Order of two Bloch levels at Γ in a simple cubic lattice with space group P4̄3m

A particle in the infinite continuum has H = −∇² + V, with

V = −0.3 C₁ − 0.1 C₂ + 0.6 C₃
C₁ = cos x + cos y + cos z
C₂ = cos(x + y) + cos(x − y) + cyclic
C₃ = sin x sin y sin z

Lengths are in units of a/2π and energies of (2πħ/a)²/2m, for a cube of side a. Reciprocal vectors G = (h, j, l) have integer entries, and |G|² = h² + j² + l².

At Bloch vector k = (0, 0, 0), sector A is even under (x, y, z) → (z, y, x), and odd under (−z, y, −x). Sector B is odd under (−y, −x, z) and (−y, x, −z). Bound their lowest levels, E_A and E_B, and Δ = E_B − E_A. “+ cyclic” adds the two images, under x → y → z → x, of all the terms before it in its sum.

Bounds are rounded outwards (lower ones down, upper ones up). Percentages and bounds on Δ come from the printed numbers.

Term by term V ≥ −(0.3×3 + 0.1×6 + 0.6×1) = −2.1, and subdividing the cell proves V ≥ v = −1.51.

Sector A has symmetrized waves of kinetic energy 1, 2, 2, …, of which 19 are needed.

function | kinetic energy t | mean square
f₁ = sin x + sin z | 1 | 1
f₂ = sin x sin y + sin y sin z | 2 | 1/2
f₃ = sin x cos y + cos y sin z | 2 | 1/2
f₄ = sin(x + z) | 2 | 1/2
f₅ = sin(x + z) sin y | 3 | 1/4
f₆ = sin(x + z) cos y | 3 | 1/4
f₇ = sin 2x + sin 2z | 4 | 1
f₈ = sin 2x sin y + sin y sin 2z | 5 | 1/2
f₉ = sin 2x cos y + cos y sin 2z | 5 | 1/2
f₁₀ = sin(2x + z) + sin(x + 2z) | 5 | 1
f₁₁ = sin(2x − z) − sin(x − 2z) | 5 | 1
f₁₂ = sin x sin 2y + sin 2y sin z | 5 | 1/2
f₁₃ = sin x cos 2y + cos 2y sin z | 5 | 1/2
f₁₄ = sin(2x + z) sin y + sin(x + 2z) sin y | 6 | 1/2
f₁₅ = sin(2x − z) sin y − sin(x − 2z) sin y | 6 | 1/2
f₁₆ = sin(x + z) sin 2y | 6 | 1/4
f₁₇ = sin 2x sin 2y + sin 2y sin 2z | 8 | 1/2
f₁₈ = sin(2x + z) cos 2y + sin(x + 2z) cos 2y | 9 | 1/2
f₁₉ = sin(2x − z) cos 2y − sin(x − 2z) cos 2y | 9 | 1/2

C₁f₁ = f₃ + f₄ + (1/2) f₇
C₂f₁ = 2 f₆ + f₉ + (1/2) f₁₀ + (1/2) f₁₁
C₃f₁ = (1/2) f₂ − (1/4) f₁₄ + (1/4) f₁₅
Vf₁ = 0.3 f₂ − 0.3 f₃ − 0.3 f₄ − 0.2 f₆ − 0.15 f₇ − 0.1 f₉ − 0.05 f₁₀ − 0.05 f₁₁ − 0.15 f₁₄ + 0.15 f₁₅
C₁f₂ = f₅ + (1/2) f₈ + (1/2) f₁₂
C₂f₂ = (1/2) f₁₄ + (1/2) f₁₅ + f₁₆ + (1/2) f₁₇
C₃f₂ = (1/4) f₁ − (1/8) f₁₀ + (1/8) f₁₁ − (1/4) f₁₃ + (1/8) f₁₈ − (1/8) f₁₉
Vf₂ = 0.15 f₁ − 0.3 f₅ − 0.15 f₈ − 0.075 f₁₀ + 0.075 f₁₁ − 0.15 f₁₂ − 0.15 f₁₃ − 0.05 f₁₄ − 0.05 f₁₅ − 0.1 f₁₆ − 0.05 f₁₇ + 0.075 f₁₈ − 0.075 f₁₉

So f₁ has energy θ = 1, and squared couplings (after normalization) w₂ = 0.3²/2 = 0.045, w₃ = 0.3²/2 = 0.045, w₄ = 0.3²/2 = 0.045, w₆ = 0.2²/4 = 0.01, w₇ = 0.15² = 0.0225, w₉ = 0.1²/2 = 0.005, w₁₀ = 0.05² = 0.0025, w₁₁ = 0.05² = 0.0025, w₁₄ = 0.15²/2 = 0.01125 and w₁₅ = 0.15²/2 = 0.01125. Orthogonal to f₁ and f₂, H ≥ t + v ≥ 2 − 1.51 = 0.49. So E = 0.34 is a lower bound if the Schur complement of H − E on f₁ and f₂ is nonnegative. Each other function lowers that by at most the product of its couplings over t + v − E, which leaves [[a, b], [b, c]], with
a = 0.66 − 0.09/0.15 − 0.01/1.15 − 0.0225/2.15 − 0.01/3.15 − 0.0225/4.15 ≥ 0.0322
c = 0.83 − 0.0225/1.15 − 0.045/3.15 − 0.005/4.15 − 0.00125/6.15 − 0.005625/7.15 ≥ 0.7939
b = 0.15
As a > 0 and ac ≥ b², E_A ≥ 0.34. From above, f₁ + u f₂ has energy (1 + 0.3 u + u²)/(1 + 0.5 u²), and u = −0.29 gives E_A ≤ 0.957.

Sector B starts at t = 1, 2, 4, …, of which ten are needed.

function | t | mean square
g₁ = cos x − cos y | 1 | 1
g₂ = cos x cos z − cos y cos z | 2 | 1/2
g₃ = cos 2x − cos 2y | 4 | 1
g₄ = cos 2x cos y − cos x cos 2y | 5 | 1/2
g₅ = cos 2x cos z − cos 2y cos z | 5 | 1/2
g₆ = cos x cos 2z − cos y cos 2z | 5 | 1/2
g₇ = cos 2x cos y cos z − cos x cos 2y cos z | 6 | 1/4
g₈ = sin 2x sin y sin z − sin x sin 2y sin z | 6 | 1/4
g₉ = cos 2x cos 2z − cos 2y cos 2z | 8 | 1/2
g₁₀ = sin 2x sin y sin 2z − sin x sin 2y sin 2z | 9 | 1/4

C₁g₁ = g₂ + (1/2) g₃
C₂g₁ = −g₁ + g₄ + g₅
C₃g₁ = (1/2) g₈
Vg₁ = 0.1 g₁ − 0.3 g₂ − 0.15 g₃ − 0.1 g₄ − 0.1 g₅ + 0.3 g₈
C₁g₂ = (1/2) g₁ + (1/2) g₅ + (1/2) g₆
C₂g₂ = −g₂ + (1/2) g₃ + g₇ + (1/2) g₉
C₃g₂ = (1/4) g₁₀
Vg₂ = −0.15 g₁ + 0.1 g₂ − 0.05 g₃ − 0.15 g₅ − 0.15 g₆ − 0.1 g₇ − 0.05 g₉ + 0.15 g₁₀

Here θ = 1 + 0.1 = 1.1, and w₂ = 0.3²/2 = 0.045, w₃ = 0.15² = 0.0225, w₄ = 0.1²/2 = 0.005, w₅ = 0.1²/2 = 0.005 and w₈ = 0.3²/4 = 0.0225. Keeping g₁ and g₂, with E = 1.026 below 4 − 1.51:
a = 0.074 − 0.0225/1.464 − 0.01/2.464 − 0.0225/3.464 ≥ 0.048
c = 0.537 − 0.0025/1.464 − 0.0225/2.464 − 0.0025/3.464 − 0.00125/5.464 − 0.005625/6.464 ≥ 0.5243
|b| = |−0.15 − 0.0075/1.464 − 0.0075/2.464| ≤ 0.1582
As a > 0 and ac ≥ b², E_B ≥ 1.026. From above, g₁ + u g₂ has energy (1.1 − 0.3 u + 1.05 u²)/(1 + 0.5 u²), and u = 0.29 gives E_B ≤ 1.057.

So far 0.069 ≤ Δ ≤ 0.717, which already puts A lower. Now let P project on a sector's n functions of least kinetic energy, listed above or not. Ritz's upper bound ignores the rest. Schur's lower bound keeps the couplings to them, but lowers V to −1.51 among them. Aronszajn's lowers W = V + 1.51 ≥ 0 to WP(PWP)⁻¹PW, and also bounds the second level, which Temple's inequality needs.

sector | n | Ritz (upper) | Schur | Aronszajn | Temple | (upper − best lower)/splitting | time
A | 1 | 1.00 | 0.29 | 0.36 | no bound | 313% | 5 ms
A | 4 | 0.873 | 0.787 | 0.798 | 0.676 | 37% | 4 ms
A | 13 | 0.8390 | 0.8317 | 0.8318 | 0.8116 | 3.5% | 5 ms
A | 29 | 0.833737 | 0.833666 | 0.833667 | 0.833133 | 0.034% | 7 ms
A | 74 | 0.83367507 | 0.83367492 | 0.83367492 | 0.83367271 | 7.3×10⁻⁵% | 17 ms
B | 1 | 1.10 | 0.42 | 0.44 | −1.26 | 323% | 4 ms
B | 3 | 1.049 | 1.033 | 1.033 | 1.008 | 7.8% | 4 ms
B | 8 | 1.03836 | 1.03813 | 1.03814 | 1.03702 | 0.11% | 4 ms
B | 20 | 1.0381819 | 1.0381773 | 1.0381773 | 1.0381325 | 0.0022% | 5 ms
B | 46 | 1.03817782 | 1.03817781 | 1.03817781 | 1.03817770 | 4.9×10⁻⁶% | 9 ms

Hence 0.20450274 ≤ Δ ≤ 0.20450290, and A is lower. Among all the levels at this k (uncertified), E_A is shared by bands 3 to 5 and E_B is shared by bands 6 and 7.

First-order perturbation theory gives Δ = 0.1. Second order gives 1 − 0.135/1 − 0.01/2 − 0.0225/3 − 0.01/4 − 0.0225/5 ≈ 0.8455 for A, which is provably too high, by about 5.8% of |Δ|. For B it gives 1.1 − 0.045/1 − 0.0225/3 − 0.01/4 − 0.0225/5 ≈ 1.0405, which is provably too high, by about 1.1% of |Δ|.

Against E_B ≈ 1.0381778, at n = 8 the Ritz value, 1.0383565, is 0.0001787 too high and the Schur bound, 1.0381388, is 0.0000390 too low. The omitted part of the state has mean kinetic energy 9.2 and mean potential −0.1 (uncertified), where the bound assumes −1.51. Giving every omitted function the least of their kinetic energies, 8, makes the Schur bound 1.0380891, which multiplies its error by 2.3. Using the floor −2.1 instead makes the Schur bound 1.0381169, which multiplies its error by 1.6.